Two electrons in LiHe₂⁵⁺, with neighbouring nuclei 0.4 bohr apart

Nuclei of charges 3, 2 and 2 are fixed with the last two 0.4 bohr from the first, at a right angle. In atomic units and in the continuum, an electron has h = −∇²/2 − Σ Zₖ/rₖ. Bound the lowest level E of H = h₁ + h₂ + 1/r₁₂.

Final and intermediate bounds are rounded outwards (lower ones down, upper ones up). Gaps come from the printed bounds.

1. The united atom. Sharing the kinetic energy and the repulsion as 3/7, 2/7, 2/7 makes H an average of ions of charge 7. Their bare ground state has ⟨r₁₂⟩ = 5/16, so Bazley's projection gives E ≥ −49 + min(16/5, 147/8) = −45.8.

2. The two lowest levels e₁ and e₂ of h. With K = (κ² − ∇²)/2, each 1/rₖ is K/κ on e^(−κrₖ) and at most K/(2κ) on its K-orthogonal complement (Coulomb Sturmians). In K's inner product their normalized overlap is S = (1 + κd)e^(−κd) at distance d. So h's nth level is at least −κ²/2 if Σ Zₖ + λₙ ≤ 2κ, where λₙ is the nth largest eigenvalue of SₖₗZₗ.
At κ = 5.49, S is at most 0.3556 (d = 0.4) and 0.1840 (d = 0.4√2), and λ₁ is at most the largest row sum with the weights 1, 0.67, 0.67:
nucleus 1: 3 + 2.68·0.3556 ≤ 3.954
nuclei 2 and 3: 2 + (3·0.3556 + 1.34·0.1840)/0.67 ≤ 3.961
As 7 + 3.961 ≤ 2·5.49, e₁ ≥ −5.49²/2 ≥ −15.08.
At κ = 4.27, S, rounded up by less than 0.001, is 0.491 and 0.306, and by interlacing λ₂ is at most the largest absolute row sum after subtracting 0.490 from every S:
nucleus 1: 3·0.51 + 4·0.001 = 1.534
nuclei 2 and 3: 2·0.51 + 3·0.001 + 2·0.185 = 1.393
As 7 + 1.534 ≤ 2·4.27, e₂ ≥ −9.12. Without repulsion, E ≥ −2·15.08 = −30.16.

3. Projecting on the unknown orbital. With Δ = e₂ − e₁, the dipole sum rule limits each coordinate's variance in h's ground state to 1/(2Δ), so ⟨r₁₂⟩ ≤ √(3/Δ) for two electrons in it. Bazley's bound 2e₁ + min(√(Δ/3), Δ) rises with both levels, so their lower bounds may stand in.
E ≥ −2·15.08 + min(√(5.96/3), 5.96) ≥ −28.76.

4. A trial state. Put both electrons in (1 + s)e^(−s) at the centre of charge, with s = 5.3r. Its kinetic energy is (3/14)·5.3², its self-repulsion is (5373/12544)·5.3, and its potential is 5.3·v(s), with v = 1/s − (1/s + 19/14 + 5s/7 + s²/7)e^(−2s).
Charge 3 at distance 0.4√(8/49): s ≤ 0.85661 and v ≥ 0.58305.
Charge 4 at distance 0.4√(29/49): s ≤ 1.6310 and v ≥ 0.47844.
So E ≤ (3/7)·5.3² − 10.6·(3·0.58305 + 4·0.47844) + (5373/12544)·5.3 ≤ −24.51.

Result: −28.76 ≤ E ≤ −24.51. Relative to the trial state's total binding, 24.51, the gaps are 86.9% (united atom), 23.1% (no repulsion) and 17.3% (sum rule). A Gaussian basis gives e₁ ≈ −13.91 and e₂ ≈ −6.57 (uncertified), with which step 3 would give −26.26. Every triplet lies above −15.08 − 9.12 = −24.2, so at least 0.31 above E.

Second case. Nuclei of charges 3, 2 and 2 are fixed with the last two 0.6 bohr from the first, at a right angle.

1. The united atom. As in the last case.

2. The two lowest levels e₁ and e₂ of h.
At κ = 5.17, S is at most 0.1845 (d = 0.6) and 0.0671 (d = 0.6√2), and λ₁ is at most the largest row sum with the weights 1, 0.46, 0.46:
nucleus 1: 3 + 1.84·0.1845 ≤ 3.340
nuclei 2 and 3: 2 + (3·0.1845 + 0.92·0.0671)/0.46 ≤ 3.338
As 7 + 3.340 ≤ 2·5.17, e₁ ≥ −5.17²/2 ≥ −13.37.
At κ = 4.60, S, rounded up by less than 0.001, is 0.238 and 0.099, and by interlacing λ₂ is at most the largest absolute row sum after removing nucleus 1:
nuclei 2 and 3: 2 + 2·0.099 = 2.198
As 7 + 2.198 ≤ 2·4.60, e₂ ≥ −10.58. Without repulsion, E ≥ −2·13.37 = −26.74.

3. Projecting on the unknown orbital.
E ≥ −2·13.37 + min(√(2.79/3), 2.79) ≥ −25.78.

4. A trial state. Put both electrons in (1 + s)e^(−s) at the centre of charge, with s = 4.2r. Its kinetic energy is (3/14)·4.2², its self-repulsion is (5373/12544)·4.2, and its potential is 4.2·v(s), with v = 1/s − (1/s + 19/14 + 5s/7 + s²/7)e^(−2s).
Charge 3 at distance 0.6√(8/49): s ≤ 1.0183 and v ≥ 0.56260.
Charge 4 at distance 0.6√(29/49): s ≤ 1.9387 and v ≥ 0.43724.
So E ≤ (3/7)·4.2² − 8.4·(3·0.56260 + 4·0.43724) + (5373/12544)·4.2 ≤ −19.50.

Result: −25.78 ≤ E ≤ −19.50. Relative to the trial state's total binding, 19.50, the gaps are 135% (united atom), 37.1% (no repulsion) and 32.2% (sum rule). A Gaussian basis gives e₁ ≈ −11.39 and e₂ ≈ −6.39 (uncertified), with which step 3 would give −21.49.